Effective mass along ∇x from the ground state's density, in a tetragonal lattice with space group P4/nnc

In the infinite continuum, H = −∇² + (∇²√ρ)/√ρ has ground state √ρ, where

ρ = 1 − 0.15 C₁ + 0.5 C₂
C₁ = sin x sin z + sin y sin z
C₂ = sin 2x cos y sin 2z − cos x sin 2y sin 2z

The coordinates are the phases of the reciprocal basis vectors, in which ∇² = ∂x² + ∂y² + 0.75∂z². For small k along ∇x the lowest band is φ|k|². Bound φ = m/m*, which is also a mean-field condensate's superfluid fraction at this density.

Bounds and percentage ranges are rounded outwards (lower limits down, upper ones up). Percentages come from the printed numbers.

For periodic u, the state √ρ exp(iκ(x + u)) has energy κ²J, where J = ⟨ρ|∇(x + u)|²⟩ is a mean over the cell. The best u is exact to order κ², so φ = min J. Subdividing the cell proves 0.22 ≤ ρ ≤ 1.78, so φ ≥ 0.22. By Cauchy–Schwarz, any conserved current also gives a lower bound. A uniform one gives φ ≥ 1/⟨1/ρ⟩ ≥ 0.90, and straight streamlines (Leggett) the mean of each line's harmonic mean, φ ≥ 0.91. At fixed x, ρ averages to 1, so no u(x) improves on φ ≤ 1.

Any u has a residual r = ∇·ρ∇(x + u), and correcting it would lower J by exactly ⟨r (−∇·ρ∇)⁻¹ r⟩. Replacing ρ there by its extremes puts the minimum between J − R/0.22 and J − R/1.78, where R = ⟨r (−∇²)⁻¹ r⟩. These 31 waves are needed, with −∇²f = tf:

wave | t | mean square
f₁ = cos x sin z | 1.75 | 1/4
f₂ = cos 2x cos y sin 2z | 8 | 1/8
f₃ = sin x sin 2y sin 2z | 8 | 1/8
f₄ = cos x sin y | 2 | 1/4
f₅ = sin x cos y cos z | 2.75 | 1/8
f₆ = sin 2x | 4 | 1/2
f₇ = sin 2y cos z | 4.75 | 1/4
f₈ = cos x sin y cos 2z | 5 | 1/8
f₉ = sin 2x cos 2z | 7 | 1/4
f₁₀ = cos 2x sin 2y cos z | 8.75 | 1/8
f₁₁ = sin x cos y cos 3z | 8.75 | 1/8
f₁₂ = cos 3x sin y | 10 | 1/4
f₁₃ = cos x sin 3y | 10 | 1/4
f₁₄ = sin 3x cos y cos z | 10.75 | 1/8
f₁₅ = sin x cos 3y cos z | 10.75 | 1/8
f₁₆ = sin 2y cos 3z | 10.75 | 1/4
f₁₇ = cos x sin y cos 4z | 14 | 1/8
f₁₈ = cos 2x sin 2y cos 3z | 14.75 | 1/8
f₁₉ = sin 4x | 16 | 1/2
f₂₀ = sin 2x cos 4z | 16 | 1/4
f₂₁ = sin 3x cos y cos 3z | 16.75 | 1/8
f₂₂ = sin x cos 3y cos 3z | 16.75 | 1/8
f₂₃ = cos 3x sin 3y | 18 | 1/4
f₂₄ = sin 4x cos 2y | 20 | 1/4
f₂₅ = sin 2x cos 4y | 20 | 1/4
f₂₆ = cos 3x sin y cos 4z | 22 | 1/8
f₂₇ = cos x sin 3y cos 4z | 22 | 1/8
f₂₈ = sin 4x cos 4z | 28 | 1/4
f₂₉ = cos 3x sin 3y cos 4z | 30 | 1/8
f₃₀ = sin 4x cos 2y cos 4z | 32 | 1/8
f₃₁ = sin 2x cos 4y cos 4z | 32 | 1/8

∇x·∇C₁ = f₁ and ∇x·∇C₂ = 2 f₂ + f₃. So u = 0 has r = −0.15 f₁ + f₂ + 0.5 f₃ and R = 0.15²×(1/4)/1.75 + 1²×(1/8)/8 + 0.5²×(1/8)/8 ≈ 0.02275, giving 0.896 ≤ φ ≤ 0.988, which gains nothing from below. Next vary u in f₁, f₂ and f₃.

−∇·(C₁∇f₁) = (1/2) f₄ + (1/2) f₆ − (5/4) f₈ − (7/8) f₉
−∇·(C₂∇f₁) = −(7/16) f₅ + (3/16) f₇ − (5/16) f₁₀ − (5/16) f₁₁ + (9/16) f₁₄ + (9/16) f₁₆ + (17/16) f₁₈ − (21/16) f₂₁
−∇·(C₁∇f₂) = −(9/8) f₅ + (15/8) f₁₀ + (15/8) f₁₁ + (17/8) f₁₄ − (21/8) f₁₈ − (23/8) f₂₁
−∇·(C₂∇f₂) = −(1/8) f₄ − (5/8) f₁₂ − (5/8) f₁₃ + (7/8) f₁₇ + f₁₉ − (9/8) f₂₃ + (5/4) f₂₄ + (11/8) f₂₆ + (11/8) f₂₇ − (7/4) f₂₈ + (15/8) f₂₉ − 2 f₃₀
−∇·(C₁∇f₃) = (9/8) f₅ + (11/8) f₇ − (15/8) f₁₀ − (15/8) f₁₁ − (17/8) f₁₅ − (17/8) f₁₆ + (21/8) f₁₈ + (23/8) f₂₂
−∇·(C₂∇f₃) = (1/8) f₄ − (1/4) f₆ − (5/8) f₁₂ + (5/8) f₁₃ − (7/8) f₁₇ + f₂₀ − (9/8) f₂₃ + (5/4) f₂₅ + (11/8) f₂₆ − (11/8) f₂₇ + (15/8) f₂₉ − 2 f₃₁

With coefficients c₁, c₂ and c₃, J = 1 + 0.075 c₁ − 0.25 c₂ − 0.125 c₃ + 0.4375 c₁² + c₂² + c₃². Near its minimum, u = −0.09 f₁ + 0.12 f₂ + 0.06 f₃ has J ≈ 0.97729 and
r = 0.0075 f₁ + 0.04 f₂ + 0.02 f₃ − 0.003 f₄ − 0.0298125 f₅ + 0.00075 f₆ + 0.0208125 f₇ + 0.016875 f₈ + 0.0118125 f₉ + 0.0028125 f₁₀ + 0.0028125 f₁₁ + 0.05625 f₁₂ + 0.01875 f₁₃ + 0.0635625 f₁₄ − 0.019125 f₁₅ + 0.0061875 f₁₆ − 0.02625 f₁₇ + 0.0241875 f₁₈ − 0.06 f₁₉ − 0.03 f₂₀ − 0.1108125 f₂₁ + 0.025875 f₂₂ + 0.10125 f₂₃ − 0.075 f₂₄ − 0.0375 f₂₅ − 0.12375 f₂₆ − 0.04125 f₂₇ + 0.105 f₂₈ − 0.16875 f₂₉ + 0.12 f₃₀ + 0.06 f₃₁.
Then R ≈ 0.00110 (its largest parts being 13% from f₂₃, 11% from f₂₉ and 10% from f₁₉), so 0.9722 ≤ φ ≤ 0.9767. The best u has the symmetry of ∇x·∇ρ, and all such waves up to a cutoff give:

symmetrized waves in u | J ≤ | φ ≥ | φ ≤ | width/(1 − φ) | time
14 with t ≤ 8 | 0.9772 | 0.9723 | 0.9766 | 18% | 1 ms
31 with t ≤ 13.75 | 0.9771 | 0.9727 | 0.9766 | 16% | 1 ms
71 with t ≤ 23.75 | 0.9764 | 0.9746 | 0.9762 | 6.6% | 4 ms
159 with t ≤ 40.75 | 0.97597 | 0.97575 | 0.97595 | 0.83% | 3 ms
350 with t ≤ 69.75 | 0.975912 | 0.975883 | 0.975908 | 0.10% | 8 ms

So 1.024686 ≤ m*/m ≤ 1.024714. Second order in ρ − 1 gives 1 − 0.02275, which is provably too high, by 5.5% to 5.7% of 1 − φ. Along ∇z, φ lies in [0.9701, 0.9702], so that direction is heavier.

Changing the modulation gives:

ρ | second order | certified φ
1 − 0.075 C₁ + 0.25 C₂ | 0.9943 | [0.9942, 0.9943]
1 + 0.5 C₂ | 0.9805 | [0.9793, 0.9794]
1 − 0.15 C₁ | 0.9968 | [0.9967, 0.9968]